Cutting planes from counting electrons and coupling spins: 8 electrons in 7 orbitals of triplet methylglyoxal with its C4–H9 bond stretched to 2.75 Å

Triplet methylglyoxal (C₃H₄O₂, SMILES CC(=O)C=O, with its heavy atoms numbered from the left), with its C4–H9 bond stretched from 1.10 to 2.75 Å. Its heavy atoms lie in the xy plane. Bond lengths in Å: C2–C4 1.45; C4–O5 1.23. We keep 8 electrons in 7 delocalized ROHF/6-31G* orbitals of the triplet, named by their main parts, and freeze the other 30. Filled in the mean field: 1 = σ(C2–C4), 2 = πz(C4–O5), 3 = π(C4–O5). Half filled: 4 = s(H9), 5 = pz(O3) − pz(C4) + pz(O5). Empty: 6 = π*(C4–O5) − σ*(C2–C4), 7 = π*(C4–O5) + σ*(C2–C4).

H = Σ h_pq E_pq + ½ Σ (pq|rs)(E_pq E_rs − δ_qr E_ps), where E_pq = a_p†a_q + b_p†b_q, and a and b annihilate up and down electrons. Our bounds are for this finite model, defined by these rounded integrals, with h_pq = h_qp, (pq|rs) = (qp|rs) = (rs|pq) and all others zero. Repulsion integrals under 12 were replaced by their mean field. All energies are in millihartree.
h11 = −3595, h22 = −3542, h33 = −3501, h44 = −1713, h55 = −2827, h66 = −3097, h77 = −2417, h13 = 45, h14 = 13, h16 = −51, h17 = 282, h25 = −100, h34 = 57, h36 = 98, h37 = 28, h46 = −149, h47 = −2, h67 = −224
(11|11) = 709, (11|22) = 341, (11|33) = 355, (11|44) = 182, (11|55) = 453, (11|66) = 461, (11|77) = 628, (22|22) = 641, (22|33) = 557, (22|44) = 159, (22|55) = 405, (22|66) = 449, (22|77) = 348, (33|33) = 587, (33|44) = 174, (33|55) = 385, (33|66) = 487, (33|77) = 362, (44|44) = 621, (44|55) = 172, (44|66) = 202, (44|77) = 171, (55|55) = 413, (55|66) = 410, (55|77) = 431, (66|66) = 518, (66|77) = 445, (77|77) = 626
(13|13) = 17, (15|15) = 55, (16|16) = 58, (17|17) = 124, (23|23) = 26, (25|25) = 98, (26|26) = 13, (35|35) = 12, (36|36) = 146, (37|37) = 22, (56|56) = 19, (57|57) = 19, (67|67) = 59
(11|13) = 12, (11|14) = −16, (11|16) = −47, (11|17) = −43, (11|25) = −82, (11|36) = 88, (11|37) = 18, (11|46) = 19, (11|67) = −43, (22|13) = −25, (22|16) = 23, (22|17) = −49, (22|25) = 118, (22|34) = −25, (22|36) = −108, (22|37) = −24, (22|46) = 27, (22|67) = 76, (33|13) = −19, (33|16) = 34, (33|17) = −51, (33|25) = 78, (33|34) = −24, (33|36) = −89, (33|37) = −17, (33|46) = 28, (33|67) = 82, (44|13) = 12, (44|16) = 17, (44|25) = −12, (44|34) = 16, (44|36) = 27, (44|46) = −45, (55|17) = −48, (55|25) = −21, (55|36) = 23, (55|46) = 18, (66|13) = 13, (66|16) = 40, (66|17) = −56, (66|36) = 29, (66|46) = 23, (66|67) = 40, (77|14) = −14, (77|16) = −56, (77|25) = −62, (77|36) = 66, (77|37) = 20, (77|46) = 19, (77|67) = −40
(12|15) = −23, (13|16) = 20, (13|25) = −18, (13|36) = 32, (15|57) = −17, (16|17) = −38, (16|36) = 13, (16|67) = 20, (17|25) = 20, (17|36) = −27, (17|37) = −12, (17|67) = −48, (23|56) = −14, (25|36) = −94, (25|37) = −28, (25|67) = 26, (26|35) = −12, (34|36) = 16, (36|37) = 44, (36|67) = −23

How far can a lower bound on the energy E of the lowest triplet be raised by linear inequalities that can be derived by hand, with no new matrix conditions? The variational 2-RDM (two-electron reduced density matrix) lower bound, or bootstrap, is a semidefinite program. Its unknowns are the one- and two-body moments (expectation values), and it minimizes ⟨H⟩ under conditions that the true state meets. The moments that it finds, the minimizer, need not be those of any state. They can be taken real, and averaged over spin rotations and the changes of orbitals' signs that leave H unchanged. For an open shell, averaging over rotations makes the program smaller but the bound weaker. We start with the sum rules ⟨N⟩ = 8, ⟨E_pq N⟩ = 8⟨E_pq⟩ and ⟨S²⟩ = 2, and with ⟨O†O⟩ ≥ 0 for every O that removes two electrons (the P condition), adds two (Q) or moves one (G). At each step we try several further conditions, and keep the cheapest that gains at least nine tenths as much as the best.

For orbital 1, say, n1 = E11, m1 = 2 − n1, q1 = n1 − 1, S1 is its spin, and z1, s1 and d1 project on zero, single and double occupation. A configuration lists the number of electrons in each orbital. The upper bound comes from a trial state, here the lowest triplet eigenvector, at −15492.129. Its main configurations, with their weights rounded down, are 2221100 93.2%, 2201120 3.3%, 2111210 1.6%, 2211110 0.39%, 0221102 0.26%, 2201111 0.24%. Numbers are computed in floating point unless they are called proved. Proved bounds are rounded outwards. Unproved energies and gains can be off by 1 in their last digit, as we round them so that they add up. Working uses the printed numbers, an expectation value given without working uses the unrounded moments, and a 0 may be a small number rounded.

Step 1. P, Q and G give −15508.503, which leaves a gap of 16.374. We show a few of the moments, rounded, in units of 10⁻³. We mostly pick ones that differ a lot from the trial state's, or that a test below depends on.
moment | meaning | trial state | minimizer
n6 | electrons in orbital 6 | 100 | 418
q5 | excess electrons in orbital 5 | 20 | −250
z3 | π(C4–O5) empty | 39 | 41
m2q5 | holes in πz(C4–O5) times excess electrons in orbital 5 | 20 | 56
S3·S5 | spin correlation of π(C4–O5) and orbital 5 | −1 | 23
E64 | an electron from s(H9) to orbital 6 | −4 | 76
E52² | a pair from πz(C4–O5) to orbital 5 | 0 | −113
Against the trial state, the minimizer changes the terms of H that move no electrons by +34.63. Among the others, it saves most on moving a pair from πz(C4–O5) to orbital 5 (−11.05), then an electron from s(H9) to orbital 6 (−10.46), then two electrons from πz(C4–O5) and π(C4–O5) to orbitals 5 and 6 (−9.75).

To find the numbered tests, we scan thousands of simple inequalities at the minimizer, and pick a few that it breaks, favouring short ones with a large estimated gain.

(1) An odd number of electrons in πz(C4–O5) leaves a net spin. With Y = m2 − 2 q5 − 1 and T = 2 S1 − S2, Y + 2Tz is odd, so its square is at least 1, and averaging over rotations gives 3Y² + 4T² ≥ 3.
⟨Y²⟩ = ⟨5 − m2 + 4 q5 + 2 z2 − 4 s5 − 4 m2q5⟩ = 5000 − 69 + 4(−250) + 2(13) − 4(741) − 4(56) = 769
⟨T²⟩ = ⟨3 s1 + ¾ s2 − 4 S1·S2⟩ = 3(2) + ¾(44) − 4(0) = 39
⟨3Y² + 4T² − 3⟩ = 3(769) + 4(39) − 3000 = −537, which is impossible. The trial state gives 265. Mixing in 537/802 ≈ 67% of the trial state would repair it, so alone it can close at most that much of the gap.

(2) X = m2 − q5, or 3 less the electrons in πz(C4–O5) and orbital 5, takes integer values, so X² ≥ X.
⟨X⟩ = ⟨m2 − q5⟩ = 69 − (−250) = 319
⟨X²⟩ = ⟨1 + m2 + 2 z2 − s5 − 2 m2q5⟩ = 1000 + 69 + 2(13) − 741 − 2(56) = 242
⟨½X(X − 1)⟩ = ½(242) − ½(319) = −38.5, which is impossible. The trial state gives 0.2.

(3) The spin of orbital 5 can couple to π(C4–O5) only while that holds one electron, and S3·S5 is −¾ in a singlet and ¼ in a triplet. So S3·S5 ≤ ¼ s3.
⟨¼ s3 − S3·S5⟩ = ¼(34) − 23 = −14.5, which is impossible. The trial state gives 6.2. So alone it can close at most 14.5/20.7 ≈ 70% of the gap.

A triangle inequality says that the probabilities of an occupation pattern on three spin orbitals and of its opposite have a nonnegative sum.
A condition's cost is its number of Lagrange multipliers: one for an equation or inequality, and r(r + 1)/2 for each spin block with r rows, which makes 3724 for P, Q and G. Its gain is the rise in the bound when we add it and solve again.
condition | cost | gain
(1) alone | 1 | 1.173
(2) alone | 1 | 1.635
(3) alone | 1 | 0.814
(1), (2) and (3) | 3 | 2.407
(2) for every choice of orbitals | 21 | 1.662
(3) for every choice of orbitals | 42 | 1.126
(1) for every choice of orbitals | 210 | 1.276
all triangle inequalities | 728 | 2.140
We keep (1), (2) and (3), and the gap falls to 13.967.

Step 2.
moment | meaning | trial state | minimizer
n6 | electrons in orbital 6 | 100 | 383
q5 | excess electrons in orbital 5 | 20 | −223
s5 | orbital 5 singly occupied | 980 | 745
q5n6 | excess electrons in orbital 5 times electrons in orbital 6 | 20 | −176
E52² | a pair from πz(C4–O5) to orbital 5 | 0 | −114

(4) While orbital 5 holds one electron, the other orbitals have spin ½ or 3/2, to make 1 in all. Then S5·S = ½(S² + S5² − (S − S5)²) is 1 or −½. So S5·S ≤ s5.
⟨S5·S⟩ = ⟨¾ s5 + S1·S5 + S2·S5 + S3·S5 + S4·S5 + S5·S6 + S5·S7⟩ = ¾(745) + 2 + (−22) + 7 + 192 + 44 + (−3) ≈ 779
⟨s5 − S5·S⟩ = 745 − 779 = −34, which is impossible. The trial state gives 0.7.

(5) Let T = S2 + S5, the spin of πz(C4–O5) and orbital 5, and R = S − T. They must couple to spin 1, so T·S = ½(S² + T² − R²) is 0 if T² = 0, and otherwise has these ranges: T² = ¾, −½ to 1; T² = 2, −1 to 2. So 4 T² − 3 T·S ≥ 0.
⟨T²⟩ = ⟨¾ s2 + ¾ s5 + 2 S2·S5⟩ = ¾(32) + ¾(745) + 2(−22) ≈ 539
⟨T·R⟩ = ⟨S1·S2 + S2·S3 + S2·S4 + S2·S6 + S2·S7 + S1·S5 + S3·S5 + S4·S5 + S5·S6 + S5·S7⟩ = −1 + (−4) + 13 + 6 + 0 + 2 + 7 + 192 + 44 + (−3) = 256
With T·S = T² + T·R, ⟨4 T² − 3 T·S⟩ = ⟨T² − 3 T·R⟩ = 539 − 3(256) = −229, which is impossible. The trial state gives 4.4.

(6) An odd number of electrons in orbitals 2, 3, 5 and 6 leaves a net spin. With Y = m2 + m3 − q5 − n6 and T = S2 − S3 + S5 − S6, Y + 2Tz is odd, so 3Y² + 4T² ≥ 3.
⟨Y²⟩ = ⟨1 + m2 + m3 + n6 + 2 z2 + 2 z3 − s5 + 2 d6 + 2 m2m3 − 2 m2q5 − 2 m2n6 − 2 m3q5 − 2 m3n6 + 2 q5n6⟩ = 1000 + 61 + 110 + 383 + 2(14) + 2(40) − 745 + 2(42) + 2(33) − 2(31) − 2(83) − 2(34) − 2(195) + 2(−176) = 29
⟨T²⟩ = ⟨¾ s2 + ¾ s3 + ¾ s5 + ¾ s6 − 2 S2·S3 + 2 S2·S5 − 2 S2·S6 − 2 S3·S5 + 2 S3·S6 − 2 S5·S6⟩ = ¾(32) + ¾(29) + ¾(745) + ¾(299) − 2(−4) + 2(−22) − 2(6) − 2(7) + 2(−9) − 2(44) ≈ 661
⟨3Y² + 4T² − 3⟩ = 3(29) + 4(661) − 3000 = −269, which is impossible. The trial state gives 65. So alone it can close at most 269/334 ≈ 81% of the gap.

condition | cost | gain
(4) alone | 1 | 0.821
(5) alone | 1 | 1.936
(6) alone | 1 | 1.192
(4), (5) and (6) | 3 | 2.521
(4) for every choice of orbitals | 7 | 0.868
(5) for every choice of orbitals | 21 | 2.343
all triangle inequalities | 728 | 0.637
We keep (4), (5) and (6), and the gap falls to 11.446.

Step 3. The unit is now 10⁻⁴.
moment | meaning | trial state | minimizer
d7 | orbital 7 doubly occupied | 31 | 72
q5 | excess electrons in orbital 5 | 198 | −1965
s5 | orbital 5 singly occupied | 9802 | 7670
S6·S7 | spin correlation of orbital 6 and orbital 7 | −26 | −63
E52² | a pair from πz(C4–O5) to orbital 5 | 0 | −910

(7) The spin of orbital 7 can't pair fully with π(C4–O5) and orbital 6 at once. They have spin j ≤ 1, and its product with a spin ½ is at least −(j + 1)/2. So S7·(S3 + S6) ≥ −s7.
⟨s7 + S3·S7 + S6·S7⟩ = 20 + (−13) + (−63) = −56, which is impossible. The trial state gives 20.8. So alone it can close at most 56/76.8 ≈ 73% of the gap.

(8) X = m2 − q4 − q5, or 4 less the electrons in πz(C4–O5), s(H9) and orbital 5, takes integer values, so X² ≥ X.
⟨X⟩ = ⟨m2 − q4 − q5⟩ = 498 − 70 − (−1965) = 2393
⟨X²⟩ = ⟨2 + m2 + 2 z2 − s4 − s5 − 2 m2q4 − 2 m2q5 + 2 q4q5⟩ = 20000 + 498 + 2(103) − 9920 − 7670 − 2(64) − 2(286) + 2(−124) = 2166
⟨½X(X − 1)⟩ = ½(2166) − ½(2393) = −113.5, which is impossible. The trial state gives 12.6.

(9) W = 2 S6·S7 − S4·S7 vanishes unless orbital 7 has an unpaired electron. If only orbital 6 has one too, W ≥ −3/2, and if only 4 has, W ≥ −¼. If both have, W is ¼ in the quartet and −¼ ± ½√7 in the doublets. So, rounding down, W ≥ −(13/8) s7.
⟨(13/8) s7 + 2 S6·S7 − S4·S7⟩ = (13/8)(20) + 2(−63) − 27 = −120.5, which is impossible. The trial state gives 32. So alone it can close at most 120.5/152.5 ≈ 79% of the gap.

condition | cost | gain
(7) alone | 1 | 0.296
(8) alone | 1 | 0.250
(9) alone | 1 | 0.267
(8) for every choice of orbitals | 35 | 0.270
(7) for every choice of orbitals | 105 | 0.315
(9) for every choice of orbitals | 210 | 0.302
all triangle inequalities | 728 | 0.613
We keep all triangle inequalities, and the gap falls to 10.833.

Step 4.
moment | meaning | trial state | minimizer
q5 | excess electrons in orbital 5 | 198 | −1871
m3n6 | holes in π(C4–O5) times electrons in orbital 6 | 1697 | 1830
S2·S5 | spin correlation of πz(C4–O5) and orbital 5 | 0 | −150
S3·S4 | spin correlation of π(C4–O5) and s(H9) | −10 | 213
E52² | a pair from πz(C4–O5) to orbital 5 | 0 | −895
Against the trial state, the minimizer changes the terms of H that move no electrons by +24.36. Among the others, it saves most on moving a pair from πz(C4–O5) to orbital 5 (−8.77), then an electron from πz(C4–O5) to orbital 5 (−8.06), then two electrons from πz(C4–O5) and π(C4–O5) to orbitals 5 and 6 (−4.82).

(10) An odd number of electrons in πz(C4–O5) and orbital 5 leaves a net spin. With Y = m2 − 2 q4 − q5 and T = S2 + S5, Y + 2Tz is odd, so 3Y² + 4T² ≥ 3.
⟨Y²⟩ = ⟨5 + m2 + 2 z2 − 4 s4 − s5 − 4 m2q4 − 2 m2q5 + 4 q4q5⟩ = 50000 + 500 + 2(102) − 4(9931) − 7745 − 4(58) − 2(294) + 4(−60) = 2175
⟨T²⟩ = ⟨¾ s2 + ¾ s5 + 2 S2·S5⟩ = ¾(296) + ¾(7745) + 2(−150) ≈ 5731
⟨3Y² + 4T² − 3⟩ = 3(2175) + 4(5731) − 30000 = −551, which is impossible. The trial state gives 166. So alone it can close at most 551/717 ≈ 77% of the gap.

(11) W = S2·S3 − 3 S3·S4 vanishes unless π(C4–O5) has an unpaired electron. If only orbital 2 has one too, W ≥ −¾, and if only 4 has, W ≥ −¾. If both have, W is −½ in the quartet and ½ ± ½√13 in the doublets. So, rounding down, W ≥ −(11/8) s3.
⟨(11/8) s3 + S2·S3 − 3 S3·S4⟩ = (11/8)(284) + (−96) − 3(213) = −344.5, which is impossible. The trial state gives 309. So alone it can close at most 344.5/653.5 ≈ 53% of the gap.

(12) X = n6 − m3, the electrons in π(C4–O5) and orbital 6 less 2, takes integer values, so X² ≥ X.
⟨X⟩ = ⟨n6 − m3⟩ = 3367 − 1032 = 2335
⟨X²⟩ = ⟨m3 + n6 + 2 z3 + 2 d6 − 2 m3n6⟩ = 1032 + 3367 + 2(374) + 2(399) − 2(1830) = 2285
⟨½X(X − 1)⟩ = ½(2285) − ½(2335) = −25, which is impossible. The trial state gives 60. So alone it can close at most 25/85 ≈ 29% of the gap.

condition | cost | gain
(10) alone | 1 | 0.064
(11) alone | 1 | 0.135
(12) alone | 1 | 0.047
(10), (11) and (12) | 3 | 0.195
(12) for every choice of orbitals | 21 | 0.047
(10) for every choice of orbitals | 105 | 0.105
(7) for every choice of orbitals | 105 | 0.026
(11) for every choice of orbitals | 210 | 0.161
(9) for every choice of orbitals | 210 | 0.016
The last addition has cut the gain of (9) for every choice of orbitals from 0.302 to 0.016. We keep (10), (11) and (12), and the gap falls to 10.638.

In one more step we solve with 7 conditions, but the one that we would keep narrows the gap by under 1%. We stop without it.

Erdahl's T1 condition is ⟨O†O + OO†⟩ ≥ 0 for any sum O of products of three annihilators. The three-body terms cancel. T2 is like T1, but for products of a creator followed by two annihilators. T2′ extends T2 by letting each of its two squares add its own single annihilators, on any of the same orbitals, to O.
These four additions cost 737, and close 35% of the gap. Leaving out each addition in turn would lose 0.721, 2.532, 0.497 and 0.195. For comparison, P, Q and G would leave 5.502 with all of T1 at a cost of 6958, or 3.834 with all of T2′ at a cost of 74781. On top of all of T2′, our inequalities would still gain 2.525, so it doesn't imply them all.

For the member of the multiplet with Sz = S, which S₊ annihilates, instead of the average over rotations, P, Q and G alone would cost 10675 and leave an energy gap of 3.885.

For the conditions that we kept, the Lagrange multipliers write H as a constant plus terms with nonnegative expectation values (a sum-of-squares certificate, too long to print). Rounding them and the trial state, checking in exact arithmetic and rounding the result outwards proves −15502.767 ≤ E ≤ −15492.128.
Evaluating the certificate in the trial state shows where the remaining gap is, rounded so as to add up: 0.844 in P, 2.649 in Q, 6.074 in G, 0.145 in (1), (2) and (3), 0.317 in (4), (5) and (6), 0.326 in all triangle inequalities and 0.283 in (10), (11) and (12).